How a potential on O8 polarizes the rest of isocyanuric acid

Isocyanuric acid, C₃H₃N₃O₃, is the planar ring NH–C(O)–NH–C(O)–NH–C(O), numbered 1 to 6 in that order, with O7 on C2, O8 on C4 and O9 on C6. The ring atoms lie on a circle in the yz plane, with z pointing from its centre to N1 and numbers increasing from +z towards +y, and outside bonds are radial. Its bonds, and their symmetric copies, are N1–C2 = 1.39, C2–O7 = 1.21 and N–H = 1.01 Å. Ĥ is the Coulomb Hamiltonian of 12 π electrons (54 more are frozen) in 9 orbitals: π₁² π₂² π₃² π₄² π₅² π₆² of Hartree–Fock (RHF) in cc-pVDZ, and the 3 virtual π combinations closest to the STO-3G space. Its rounded integrals define a finite-basis problem, not the continuum one. Energies are in Eh, with totals counted from E(RHF) = −503.417 Eh. The Fock levels are π₁ −0.710, π₂ −0.612, π₃ −0.612, π₄ −0.463, π₅ −0.463, π₆ −0.445, π₇ 0.215, π₈ 0.215 and π₉ 0.343. Percentages are uncertified weights of vectors in excitations i → a of the RHF determinant (only the largest are listed).

ψ is the lowest of 1292 ¹A₁ states (in C₂v), with energy E₀. Let O_b be the number of π electrons on atom b, in Löwdin-orthogonalized projections of the valence STO-3G functions. Adding −εO_a to Ĥ, where a is O8, changes ⟨O_b⟩ by εR_b to first order. Bound R_b, first when b is N1. Bounds are rounded outwards. Widths are taken from the printed bounds; other table entries, intermediate steps and diagnostics use unrounded values.

As an exception, the self-response's ratio to the uncoupled one comes from the printed numbers. Its range is rounded outwards.

R_b = 2⟨f|K⁻¹|g⟩, where K = Ĥ − E₀, and f and g are the parts of O_aψ and O_bψ orthogonal to ψ. An untimed diagonalization, then verified, supplies ψ and the gap in K ⪰ Δ for each symmetry in which f has a part:
symmetry | states | lowest state | Δ | f consists of | ‖f‖ | ‖g‖ | ⟨f, g⟩
¹A₁ | 1291 | 53% π₆ → π₈ | 0.405 | 24% π₅ → π₈ and 23% π₆ → π₈ | 0.5555 | 0.4683 | −0.0034

For any x and y, with residuals r = f − Kx and s = g − Ky, J = ⟨f, y⟩ + ⟨x, s⟩ is off by ⟨r|K⁻¹|s⟩. As ‖2K⁻¹ − 1/Δ‖ ≤ 1/Δ, R_b lies in 2J + (⟨r, s⟩ ± ‖r‖‖s‖)/Δ (Barnsley–Robinson). With x = y = 0 this is (−0.003401 ± 0.5555×0.4683)/0.405 ≈ [−0.66, 0.64]. Taking x = f/ω, with f's mean excitation energy ω = 0.497, and y likewise, gives −0.0258 + (−0.001166 ± 0.1482×0.1075)/0.405 ≈ [−0.068, 0.011]. Later rows make J stationary in larger spaces: the span of O_cψ over all atoms c, or excitations of the determinant. Widths are relative to the uncertified R_b = −0.0308.
x and y | dimension | ms | 2J | centre shift | ± | R_b | relative width | R_a
x = y = 0 | 0 | 14 | 0 | −0.008 | 0.642 | [−0.66, 0.64] | 4220% | [0.00, 1.53]
x ∝ f, y ∝ g | 1 | 18 | −0.0258 | −0.0029 | 0.0393 | [−0.068, 0.011] | 256% | [1.24, 1.35]
span of all O_cψ | 5 | 18 | −0.0286 | −0.0021 | 0.0261 | [−0.057, −0.004] | 172% | [1.279, 1.339]
singles | 10 | 28 | −0.021 | −0.011 | 0.339 | [−0.38, 0.31] | 2240% | [0.98, 1.85]
up to doubles | 101 | 28 | −0.027 | −0.006 | 0.218 | [−0.26, 0.19] | 1460% | [1.15, 1.70]
up to triples | 393 | 32 | −0.0304 | −0.001 | 0.032 | [−0.064, 0.001] | 211% | [1.285, 1.379]
up to quadruples | 878 | 63 | −0.0308 | 0.0001 | 0.0062 | [−0.037, −0.024] | 42% | [1.300, 1.316]
up to quintuples | 1196 | 100 | −0.030795 | −0.000057 | 0.000472 | [−0.03133, −0.03038] | 3.1% | [1.3028, 1.3045]

The 5 vectors made from the correlated ψ give an interval 8.5 times narrower than the 101 excitations of the determinant.

For all atoms, beside the uncertified sum over uncoupled RHF orbitals:
b | bonds from O8 | ⟨f, g⟩ | uncoupled | x ∝ f, y ∝ g | span of all O_cψ | up to quintuples | first of all the trial spaces to fix the sign
O8 | 0 | 0.3086 | 1.009 | [1.24, 1.35] | [1.279, 1.339] | [1.3028, 1.3045] | x ∝ f, y ∝ g
C4 | 1 | −0.2407 | −0.732 | [−0.898, −0.810] | [−0.888, −0.826] | [−0.8539, −0.8526] | x ∝ f, y ∝ g
N3, N5 | 2 | −0.0241 | −0.105 | [−0.173, −0.110] | [−0.165, −0.123] | [−0.14455, −0.14387] | x ∝ f, y ∝ g
C2, C6 | 3 | 0.0008 | −0.011 | [−0.023, 0.043] | [−0.010, 0.037] | [0.0123, 0.0136] | up to quadruples
N1 | 4 | −0.0034 | −0.012 | [−0.068, 0.011] | [−0.057, −0.004] | [−0.03133, −0.03038] | span of all O_cψ
O7, O9 | 4 | −0.0089 | −0.016 | [−0.109, −0.038] | [−0.100, −0.059] | [−0.0793, −0.0777] | x ∝ f, y ∝ g

Alternation of the sign with the number of bonds provably fails at N3, C2, N1 and O7. The uncoupled estimate has the wrong sign at C2. By the best bounds on R_a, the self-response is 1.29 to 1.30 times the uncoupled one.